A wire network of eight cells at flux 1/4 per square

· · 1 · ·
2 3 3 4 ·
5 6 7 7 7
8 6 7 7 7

Equal digits mark the unit squares of one cell, and thin wires follow the cells' outlines. With f = 1/4 flux quanta per square, bound the lowest eigenvalue λ of (−i d/ds − a)², where a is the vector potential along a wire and junctions are Kirchhoff. In a superconductor, λ sets the Little–Parks shift of Tc.

Bounds are rounded outwards (lower ones down, upper ones up). Percentages come from the printed bounds.

From the picture's lower left corner, the junctions are at A(1, 3), B(2, 3), C(3, 3), D(0, 2), E(1, 2), F(2, 2), G(3, 2), H(4, 2), I(0, 1), J(1, 1), K(1, 0), L(2, 0). A ring of length P whose flux is δ from an integer costs at least (2πδ/P)². Share out each wire's kinetic energy among rings:

cells enclosed | wires | P | flux | level | share | share×level ≥
1 | BC BC′ | 4 | 1/4 | π²/64 | 1/2 | 0.0771
3 | AB AE BC CG EF FG | 6 | 1/2 | π²/36 | 3/10 | 0.0822
4 | CG CH GH | 4 | 1/4 | π²/64 | 2/5 | 0.0616
6 | EF EJ FL JK KL | 6 | 1/2 | π²/36 | 3/10 | 0.0822
7 | FG FL GH HL | 10 | 3/2 | π²/100 | 3/5 | 0.0592
2, 5 | AD AE DI EJ IJ | 6 | 1/2 | π²/36 | 3/10 | 0.0822
5, 8 | DE DI EJ IK JK | 6 | 1/2 | π²/36 | 3/10 | 0.0822
1, 3, 4, 7 | AB AE BC′ CH EF FL HL | 16 | 5/2 | π²/256 | 1/10 | 0.0038
4, 5, 6, 7 | CG CH DE DI EF FG HL IJ JK KL | 16 | 5/2 | π²/256 | 1/10 | 0.0038
2, 3, 4, 5, 6, 7, 8 | AB AD BC CH DI HL IK KL | 16 | 7/2 | π²/256 | 1/5 | 0.0077

No wire's shares may exceed 1 in all, and each wire collects share×level from every ring through it. The phase θ is for later.

wire | cells beside it | ℓ | θ = 2πf∫x dy | share used | cost per probability
AB | 3 | 1 | 0 | 3/5 | 0.0822 + 0.0038 + 0.0077 = 0.0937
AD | 2 | 2 | 0 | 1/2 | 0.0822 + 0.0077 = 0.0899
AE | 2, 3 | 1 | −π/2 | 7/10 | 0.0822 + 0.0822 + 0.0038 = 0.1682
BC | 1, 3 | 1 | 0 | 1 | 0.0771 + 0.0822 + 0.0077 = 0.1670
BC′ | 1 | 3 | −π/2 | 3/5 | 0.0771 + 0.0038 = 0.0809
CG | 3, 4 | 1 | −3π/2 | 4/5 | 0.0822 + 0.0616 + 0.0038 = 0.1476
CH | 4 | 2 | −2π | 4/5 | 0.0616 + 0.0038 + 0.0038 + 0.0077 = 0.0769
DE | 2, 5 | 1 | 0 | 2/5 | 0.0822 + 0.0038 = 0.0860
DI | 5 | 1 | 0 | 9/10 | 0.0822 + 0.0822 + 0.0038 + 0.0077 = 0.1759
EF | 3, 6 | 1 | 0 | 4/5 | 0.0822 + 0.0822 + 0.0038 + 0.0038 = 0.1720
EJ | 5, 6 | 1 | −π/2 | 9/10 | 0.0822 + 0.0822 + 0.0822 = 0.2466
FG | 3, 7 | 1 | 0 | 1 | 0.0822 + 0.0592 + 0.0038 = 0.1452
FL | 6, 7 | 2 | −2π | 1 | 0.0822 + 0.0592 + 0.0038 = 0.1452
GH | 4, 7 | 1 | 0 | 1 | 0.0616 + 0.0592 = 0.1208
HL | 7 | 6 | −5π | 1 | 0.0592 + 0.0038 + 0.0038 + 0.0077 = 0.0745
IJ | 5, 8 | 1 | 0 | 2/5 | 0.0822 + 0.0038 = 0.0860
IK | 8 | 2 | 0 | 1/2 | 0.0822 + 0.0077 = 0.0899
JK | 6, 8 | 1 | −π/2 | 7/10 | 0.0822 + 0.0822 + 0.0038 = 0.1682
KL | 6 | 1 | 0 | 3/5 | 0.0822 + 0.0038 + 0.0077 = 0.0937

The cheapest wire bounds the whole, so λ ≥ 0.0745, set by HL. From above, London's trial state has constant modulus. If its phase winds (0, 0, 1, 0, 0, 1, 1, 0) times around the cells, its loop currents 2πj obey Kirchhoff's equations, with lengths as resistances and winding − flux as the source:

4j₁ − j₃ = −1/4
4j₂ − j₃ − j₅ = −1/4
−j₁ − j₂ + 6j₃ − j₄ − j₆ − j₇ = 1 − 1/2
−j₃ + 4j₄ − j₇ = −1/4
−j₂ + 4j₅ − j₆ − j₈ = −1/4
−j₃ − j₅ + 6j₆ − 2j₇ − j₈ = 1 − 1/2
−j₃ − j₄ − 2j₆ + 10j₇ = 1 − 3/2
−j₅ − j₆ + 4j₈ = −1/4

Thus j ≈ (−0.04839, −0.06935, 0.05644, −0.05824, −0.08383, 0.05398, −0.03938, −0.06996), and Σj×(right side) ≈ 0.15734. Times 4π², over the total length 30, this gives λ ≤ 0.2071. The windings (0, 0, 1, 0, 0, 1, 2, 0) give the next-lowest value, 0.2593.

Solving on each wire gives an exact count. The levels below k² number Σ⌊kℓ/π⌋ plus the negative pivots of the Hermitian matrix with diagonal Σ cot kℓ and off-diagonals −Σexp(iθ)/sin kℓ.

Here every kℓ is below π, so only the pivots count.

k | pivots, A to L | count
0.363 | 6.39, 4.55, 4.89, 5.90, 7.32, 5.31, 4.90, 0.780, 4.60, 4.83, 4.39, 0.0023 | 0
0.3631 | 6.39, 4.55, 4.89, 5.90, 7.32, 5.31, 4.90, 0.778, 4.60, 4.83, 4.39, −0.0029 | 1

The count gives 0.131769 ≤ λ ≤ 0.131842. The rings reach 57% of that upper bound, and London's exceeds it by 57%.

The three methods at this and other fields:

flux f | rings' bound, best shares | λ | London's bound | windings
1/20 | 0.0216 | 0.0398 to 0.0399 | 0.0457 | (0, 0, 0, 0, 0, 0, 0, 0)
1/10 | 0.0365 | 0.0679 to 0.0680 | 0.0756 | (0, 0, 0, 0, 0, 0, 1, 0)
1/5 | 0.0415 | 0.109 to 0.110 | 0.205 | (0, 0, 0, 0, 0, 1, 1, 0)
1/4 | 0.0752 | 0.131769 to 0.131842 | 0.208 | (0, 0, 1, 0, 0, 1, 1, 0)
3/10 | 0.0384 | 0.117 to 0.118 | 0.219 | (0, 0, 1, 0, 0, 1, 2, 0)
2/5 | 0.0476 | 0.140 to 0.141 | 0.313 | (0, 0, 1, 0, 1, 1, 2, 0)
1/2 | 0.0614 | 0.120 to 0.121 | 0.358 | (0, 0, 1, 1, 1, 1, 3, 0)